Two atoms in a one-dimensional trap with a point barrier

Atoms A and B of masses 3 and 1 move on a continuous line, each in a harmonic trap with ħ = ω = 1, at whose centre sits a fixed point barrier C. Pairs repel by gδ(x − x′), with g(AB) = 1, g(AC) = 5 and g(BC) = 5. E is the lowest level of even parity.

Bounds are rounded outwards (lower ones down, upper ones up). Gaps come from the printed numbers.

In mass-scaled coordinates this is a plane oscillator, where a pair of reduced mass μ makes a δ line of strength γ = g√μ: 1√(3/4) = 0.86603 for AB, 5√3 = 8.6603 for AC and 5√1 = 5.0000 for BC. Each ordering fills a wedge of angle φ, with cos²φ = (3/4) × 3/3² = 1/4 (60.00°) for BAC, cos²φ = (3/4) × 1/1² = 3/4 (30.00°) for ABC and φ = 90° for ACB. Free levels are 1, 3, 3, 3, 5, 5, 5, 5, …, and hard cores on all three pairs give 1 + 180°/90.00° in ACB, so 1 ≤ E ≤ 3.

In the free state with (0, 0) quanta along and across AB, √π V = 0.86603 + 8.6603 + 5.0000 ≈ 14.526, so first order estimates 1 + 14.526/√π = 9.195, beyond even the hard-core value.

Weinstein weakens each line by letting it act on only n Hermite modes. With G their free resolvent, each negative eigenvalue of 1/γ + G(ε) is a level lifted above ε. Take ε = 2.34 and the mode exp(−x²/2), which leaves 1.84 for the motion across. On one line G = Γ(−0.67)/2Γ(−0.17) = 0.3034. Between lines √π G = Σⱼ C(2j, j) 4⁻ʲ cos²ʲφ/(2j + 1 − ε):
AB and AC: −1/1.34 + (1/8)/0.66 + (3/128)/2.66 + (5/1024)/4.66 + 0.00107/6.66 + …, so the whole series gives G = −0.3085
AB and BC: −1/1.34 + (3/8)/0.66 + (27/128)/2.66 + (135/1024)/4.66 + 0.0865/6.66 + …, so G = −0.0232
AC and BC: −1/1.34, so G = −0.4210.
On AB, AC and BC, 1/γ + G = [[1.1547 + 0.3034, −0.3085, −0.0232], [−0.3085, 0.1155 + 0.3034, −0.4210], [−0.0232, −0.4210, 0.2000 + 0.3034]], with eigenvalues −0.0040, 0.833 and 1.55. Of one free level under 2.34, none can stay, so E ≥ 2.34. At 2.39, [[1.511, −0.285, 0.019], [−0.285, 0.471, −0.406], [0.019, −0.406, 0.556]] lifts zero of one, too few.

Rayleigh–Ritz with polynomials in each wedge's polar coordinates gives upper bounds. Gaps are relative to the shift from 1, about 1.79.
n | trial functions | lower | upper | gap | time
1 | hard cores | 2.34 | 3.00 | 37% | 0.10 s
2 | 19 | 2.754 | 2.798 | 2.5% | 0.14 s
4 | 61 | 2.7862 | 2.7917 | 0.31% | 0.18 s
8 | 127 | 2.7904 | 2.7917 | 0.073% | 0.28 s
16 | 271 | 2.79132 | 2.79166 | 0.019% | 0.50 s
32 | 433 | 2.791557 | 2.791652 | 0.0053% | 2.0 s
So 2.791557 ≤ E ≤ 2.791652. Eight modes give 2.670 without AB (whose trial ⟨V⟩ is 0.037), 1.924 without AC (whose trial ⟨V⟩ is 0.095) and 2.128 without BC (whose trial ⟨V⟩ is 0.124).

The same methods enclose the other low levels of this symmetry.
level | free | bounds (lower at n = 8) | all cores hard
second | 3 | [3.29801, 3.29821] | 1 + 180°/60.00° ≈ 4.000 in BAC
third | 3 | [4.6715, 4.6728] | 3 + 180°/90.00° ≈ 5.000 in ACB
fourth | 3 | [4.7372, 4.7404] | 1 + 360°/90.00° ≈ 5.000 in ACB
fifth | 5 | [5.19556, 5.19571] | 3 + 180°/60.00° ≈ 6.000 in BAC
sixth | 5 | [5.31606, 5.31643] | 1 + 360°/60.00° ≈ 7.000 in BAC

Scaling all couplings:
g(AB), g(AC), g(BC) | lower at n = 16 | upper
0.1, 0.5, 0.5 | 1.628433 | 1.628512
0.5, 2.5, 2.5 | 2.52816 | 2.52859
2, 10, 10 | 2.90724 | 2.90746
10, 50, 50 | 2.98215 | 2.98231